A donor in an anisotropic sheet and a parabolic channel

The masses along x and y are 1 and 2. In effective atomic units H = ½p_x² + 0.25p_y² + 2.25y² − 1/r. Enclose E, the lowest level with even parity under x → −x and even parity under y → −y, in the 2D continuum.

Bounds are rounded outwards (lower ones down, upper ones up). Gaps and percentages come from the printed numbers.

Without the attraction the spectrum starts at E₀ = 0.75, the zero-point energy of the well.

Lowering every inverse mass to 0.5 and dropping the harmonic term leaves a Coulomb level with n = 1/2, so E ≥ −1/(2·0.5·0.5²) ≥ −4.000. From above, the trial function e^(−λr) with n, abs(m) = 1/2, 0 has ⟨H⟩ = 0.375λ² − 2λ + 1.6875/λ², and λ = 2.9 gives E ≤ −2.445.

To prove E ≥ ε, show that H − ε has no negative eigenvalue. For a share t of the kinetic energy, write H − ε = [t(p² + λ²)/2 − 1/r] + W. The bracket is diagonal in the Sturmians, which are Coulomb functions with the common exponent λ and ⟨1/r⟩ = 1. Its entries are tλn − 1, with n = radial nodes + |m| + ½, so only the first few are negative. W is a sum of squares ‖Xψ‖². Projecting each Xψ on a few Sturmians can only lower it, and leaves a finite matrix (Bazley–Fox).

Take t = 0.5, λ = 3.4 and ε = −2.891, so that W = 0.25p_x² + 2.25y² + 0.001. Drop the last term, which is positive. Let c₁ to c₈ be ψ's coefficients on (n, abs(m)) = (1/2, 0), (3/2, 0), (5/2, 0), (5/2, 2), (7/2, 0), (7/2, 2), (9/2, 0), (9/2, 2). The bracket is nonnegative on all others, and on these it gives
  −0.15c₁² + 1.55c₂² + 3.25c₃² + 3.25c₄² + 4.95c₅² + 4.95c₆² + 6.65c₇² + 6.65c₈².
Projected on n ≤ 5/2, the term in p_x² adds
  0.1771(c₁ + (3/5)c₂ − c₃ − √3 c₄ − (3/5)c₅ − (√15/5)c₆)²
  + 0.2550(c₂ − c₅ − (√15/3)c₆)².
The term in y² adds
  0.02147(c₁ − 3c₂ + 3c₃ − (5√3/3)c₄ − c₅ + (√15/3)c₆)²
  + 0.08587(c₂ − 3c₃ + (5√3/6)c₄ + 3c₅ − (2√15/3)c₆ − c₇ + (√5/2)c₈)².
The sum has the diagonal 0.0486, 2.15, 4.39, 4.14, 6.06, 6.09, 6.74, 6.76. Eliminating c₈ down to c₁ gives the pivots 6.76, 6.73, 6.07, 6.03, 4.07, 4.17, 2.01, 0.0081. With no negative pivots, E ≥ −2.891.

Now every square is projected on n ≤ N + 1 and abs(m) ≤ max abs(m) + 1. The upper bound is Rayleigh–Ritz's on n ≤ N, with its own λ, and both are checked in interval arithmetic.
N | max abs(m) | functions | λ | t | lower | upper | gap/binding | seconds, given λ
1/2 | 0 | 1 | 3.5 | 0.49 | −3.00 | −2.44 | 0.16 | 0.07
3/2 | 1 | 2 | 3.5 | 0.47 | −2.87 | −2.45 | 0.12 | 0.08
5/2 | 2 | 4 | 3.5 | 0.46 | −2.78 | −2.636 | 0.042 | 0.08
9/2 | 4 | 9 | 3.5 | 0.45 | −2.716 | −2.6505 | 0.019 | 0.08
13/2 | 6 | 16 | 3 | 0.49 | −2.692 | −2.6535 | 0.011 | 0.08
19/2 | 9 | 30 | 3 | 0.49 | −2.675 | −2.6546 | 0.0060 | 0.09
27/2 | 13 | 56 | 3 | 0.49 | −2.666 | −2.6550 | 0.0032 | 0.09
39/2 | 17 | 108 | 3 | 0.49 | −2.6608 | −2.65515 | 0.0017 | 0.1
55/2 | 21 | 198 | 3 | 0.49 | −2.6582 | −2.65519 | 8.8e-4 | 0.1
79/2 | 27 | 378 | 3 | 0.49 | −2.6567 | −2.65520 | 4.4e-4 | 0.4
109/2 | 35 | 684 | 3 | 0.49 | −2.65600 | −2.65520 | 2.3e-4 | 1
The binding energy obeys 3.40520 ≤ E₀ − E ≤ 3.40600, and relative gaps use its lower end. The earlier lower bounds fall short of the best upper one by 39% (heaviest mass) and 6.9% (the worked projection).

At N = 55/2 and ε = −2.6582, W = 0.255p_x² + 0.005|p_y − 3iy|² + 2.205y² + 0.4682. Without the term in p_x², the bound is −4.0; without |p_y − 3iy|², the bound is −2.676; without y², the bound is −2.80.

Keeping only the lowest angular momenta, at N = 55/2 and the same λ, with t searched afresh:
max abs(m) | its weight in ψ at N = 109/2 (uncertified) | lower | upper
0 | 0.9762 | −2.713 | −2.45
2 | 0.0232 | −2.6598 | −2.6487
4 | 5.7e-4 | −2.6582 | −2.6549
6 | 2.0e-5 | −2.6582 | −2.65517
8 | 9.6e-7 | −2.6582 | −2.65519

The best Ritz function's moments (uncertified), with the first trial's in brackets, are ⟨1/r⟩ ≈ 5.82 (5.80), ⟨x²⟩ ≈ 0.118 (0.0892), ⟨y²⟩ ≈ 0.0563 (0.0892), ⟨p_x²⟩ ≈ 3.13 (4.21) and ⟨p_y²⟩ ≈ 5.89 (4.21).

Other levels, bounded the same way:
sector | level | lower | upper | level − E ≥ | ≤
odd in x, even in y | 1 | 0.3466 | 0.3468 | 3.0018 | 3.0028

Varying the coefficient of y²:
coefficient of y² | E₀ | binding at least | at most
0.36 | 0.3 | 3.0703 | 3.0718
1.44 | 0.6 | 3.3021 | 3.3037
2.25 | 0.75 | 3.4052 | 3.4060
5.76 | 1.2 | 3.6759 | 3.6775